Two strictly correlated electrons in a triple dot

In the continuous plane, the density ρ is a sum of normalized Gaussians ∝ exp(−a|r − R|²) with centres R on the z axis: weight 1 with a = 1 at z = 0, weight 0.25 with a = 1 at z = 2 and weight 0.75 with a = 0.5 at z = 4. At distance d the two electrons repel with 1/d. V is the least mean repulsion of any plan, a joint distribution of their positions with density ρ.

Bounds on V are rounded outwards (lower ones down, upper ones up). Percentages come from the printed numbers.

Let s be the distance from the z axis. Each electron has ⟨z⟩ = 1.75, a variance of 4.13 in z, and ⟨s²⟩ = 0.688. The mean d² is at most 4(4.13 + 0.688), which would need a fixed centre of mass. As 1/d is falling and convex in d², V ≥ 0.227, which misses by 12% of V (in percentages, the best upper bound below stands for V). Independent electrons would repel by 0.685 (uncertified).

Putting them on opposite sides of the axis keeps ρ and maximizes d² = (z − z′)² + (s + s′)², which leaves a transport problem in the half-plane of (z, s). On a mesh, a plan that pairs cells gives an upper bound. A bilinear Kantorovich potential with u(r) + u(r′) ≤ 1/d everywhere gives V ≥ ∫ρu. Both allow for the curvature of 1/d, at most 2/d³, inside the cells, and for the density beyond the mesh.
cells | V ≥ | V ≤ | gap/V | time
18×6 | 0.2334 | 0.2626 | 11% | 0.2 s
30×10 | 0.2548 | 0.2602 | 2.1% | 0.4 s
48×16 | 0.25791 | 0.25946 | 0.60% | 2 s
72×24 | 0.25860 | 0.25920 | 0.23% | 25 s
108×36 | 0.258836 | 0.259098 | 0.10% | 320 s

Moving the dots, with their shapes fixed (72×24 cells):
centres | V ≥ | V ≤
0, 0.5, 1 | 0.4592 | 0.4612
0, 1, 2 | 0.3869 | 0.3882
0, 3, 6 | 0.1862 | 0.1866

The rest is uncertified, from the finest mesh. For an electron at a given z, the table has the density per unit length, the mean number to its left, its partner's mean position and distance, u on and off the axis, and half the Hartree potential on the axis, which an independent partner would give. Only the potentials' slopes are comparable.
z | per length | number to the left | partner's z | distance | u, s = 0 | u, s = 0.7 | ½v_H
−1 | 0.21 | 0.08 | 2.1 | 3.3 | 0.124 | 0.113 | 0.69
−0.5 | 0.44 | 0.24 | 2.8 | 3.6 | 0.164 | 0.154 | 0.92
0 | 0.57 | 0.50 | 3.6 | 4.0 | 0.195 | 0.186 | 1.05
0.5 | 0.45 | 0.76 | 4.2 | 4.2 | 0.221 | 0.212 | 0.99
1 | 0.26 | 0.94 | 4.4 | 4.4 | 0.244 | 0.234 | 0.85
1.5 | 0.18 | 1.05 | −1.0 | 3.2 | 0.254 | 0.227 | 0.75
2 | 0.19 | 1.14 | −0.7 | 3.2 | 0.207 | 0.187 | 0.71
2.5 | 0.21 | 1.24 | −0.5 | 3.4 | 0.161 | 0.147 | 0.70
3 | 0.23 | 1.35 | −0.3 | 3.7 | 0.121 | 0.111 | 0.69
3.5 | 0.28 | 1.48 | −0.1 | 3.9 | 0.086 | 0.078 | 0.68
4 | 0.30 | 1.62 | 0.1 | 4.2 | 0.055 | 0.049 | 0.67
4.5 | 0.26 | 1.77 | 0.4 | 4.4 | 0.027 | 0.022 | 0.61
5 | 0.18 | 1.88 | 0.7 | 4.5 | 0.001 | −0.003 | 0.52
5.5 | 0.10 | 1.95 | 0.9 | 4.7 | −0.023 | −0.026 | 0.42

The plan has a correlation coefficient of −0.61 along the axis and −0.79 across it. Its mean d² is 15.74, against the limit of 19.3, and d has mean 3.932 and spread 0.53. With 0.94 electrons below z = 1, both lie on one side of it with probability 0.07; the least possible is 0.06, and independence gives 0.50.